Bound states of a waveguide junction with three leads

· · A · B ·
· C D E F ·
G H I · J K
· L · · · ↓
← M N · · ·
· · ↓ · · ·

A to N are unit squares. Each arrow continues its row or column to infinity. With hard walls, bound the eigenvalues λₙ of −∇² below the continuum.

Bounds are rounded outwards (lower ones down, upper ones up). Gaps and binding energies come from the printed numbers.

The leads are 1 wide, so the continuum's edge is π² = 9.869604. Cutting off the leads and separating these pieces, with Neumann conditions on all sides that aren't entirely wall, can only lower any level that lies below the edge:

piece | size | hard on | levels/π²
A, B | 1×1 | left, right, top | too high: 1 + (1/2)² = 5/4
CHLM | 1×4 | bottom, top | 0 + (1/4)² = 1/16; 0 + (1/2)² = 1/4; 0 + (3/4)² = 9/16; too high: 0 + 1 = 1
DI | 1×2 | bottom | 0 + (1/4)² = 1/16; 0 + (3/4)² = 9/16; too high: 1 + (1/4)² = 17/16
E | 1×1 | bottom, top | too high: 0 + 1 = 1
F | 1×1 | right | (1/2)² + 0 = 1/4; too high: (1/2)² + 1 = 5/4
G | 1×1 | left, bottom, top | too high: (1/2)² + 1 = 5/4
JK | 2×1 | left, right | (1/2)² + 0 = 1/4; too high: 1 + 0 = 1
N | 1×1 | right, top | (1/2)² + (1/2)² = 1/2; too high: (1/2)² + (3/2)² = 5/2

With eight values below 1, at most eight levels lie there. Hard walls around CDHI (2×2, with 1/2) prove at least one.

Cut each lead off. A hard wall at the cut raises the levels. A Robin wall with the coefficient κ = √(t − ε), where t is that lead's threshold, can only lower any level that lies below the energy ε. With ε at the edge, finite elements (Lehmann–Goerisch from below, Ritz from above) bracket the count:

lead kept, in widths | Robin levels ≥ | hard levels ≤ | count | time
0 | 3.945, 6.509, 7.178, 7.479, 8.733, 9.738, 11.04 | 3.947, 7.266, 7.815, 9.501, 10.75 | 4 to 6 | 0.6 s
1/2 | 3.946, 7.166, 7.481, 7.711, 9.087, 9.913 | 3.947, 7.226, 7.683, 8.047, 9.783, 10.95 | 5 | 0.6 s
3/2 | 3.946, 7.201, 7.595, 7.809, 9.251, 9.892 | 3.947, 7.205, 7.607, 7.829, 9.379, 10.43 | 5 | 0.7 s

Putting ε at each level gives the lower bounds below, and trial tails that decay at the rate κ give the upper ones. Binding is the edge minus the upper bound.

n | κ | lower | upper | binding/edge | gap/binding
1 | 2.433 | 3.94635 | 3.94639 | 60.0% | 0.00068%
2 | 1.632 | 7.20309 | 7.20326 | 27.0% | 0.0064%
3 | 1.506 | 7.60076 | 7.60098 | 23.0% | 0.0097%
4 | 1.431 | 7.81883 | 7.81909 | 20.8% | 0.013%
5 | 0.7504 | 9.30570 | 9.30619 | 5.71% | 0.087%

So exactly five levels lie below the edge. The maps give the trial probabilities in percent (uncertified), with the sign of ψ, or ± where both signs matter.

n = 1, with under 1% in the leads:
 ·  ·  1  · <1  ·
 · 19 29  1 <1  ·
 1 29 19  · <1 <1
 ·  1  ·  ·  ·  ·
 · <1 <1  ·  ·  ·

n = 2, with 1% in the leads:
  ·   ·  +3   ·  +1   ·
  ·  ±2 +25  +9  +8   ·
 −3 −25  ±2   ·  +3  +1
  ·  −8   ·   ·   ·   ·
  ·  −7  −2   ·   ·   ·

n = 3, with 5% in the leads:
  ·   ·  <1   ·  +3   ·
  ·  <1  −1  +6 +30   ·
 <1  +1  <1   · +16  +7
  ·  +5   ·   ·   ·   ·
  · +19  +7   ·   ·   ·

n = 4, with 8% in the leads:
  ·   ·  +2   ·  −1   ·
  ·  ±1 +11  ±1  −9   ·
 −2 −10  ±1   ·  −6  −3
  ·  ±4   ·   ·   ·   ·
  · +29 +12   ·   ·   ·

n = 5, with 26% in the leads:
  ·   ·  <1   ·  −4   ·
  ·  <1  ±1  −6 −16   ·
 <1  −1  <1   · +10 +36
  ·  <1   ·   ·   ·   ·
  ·  <1  <1   ·   ·   ·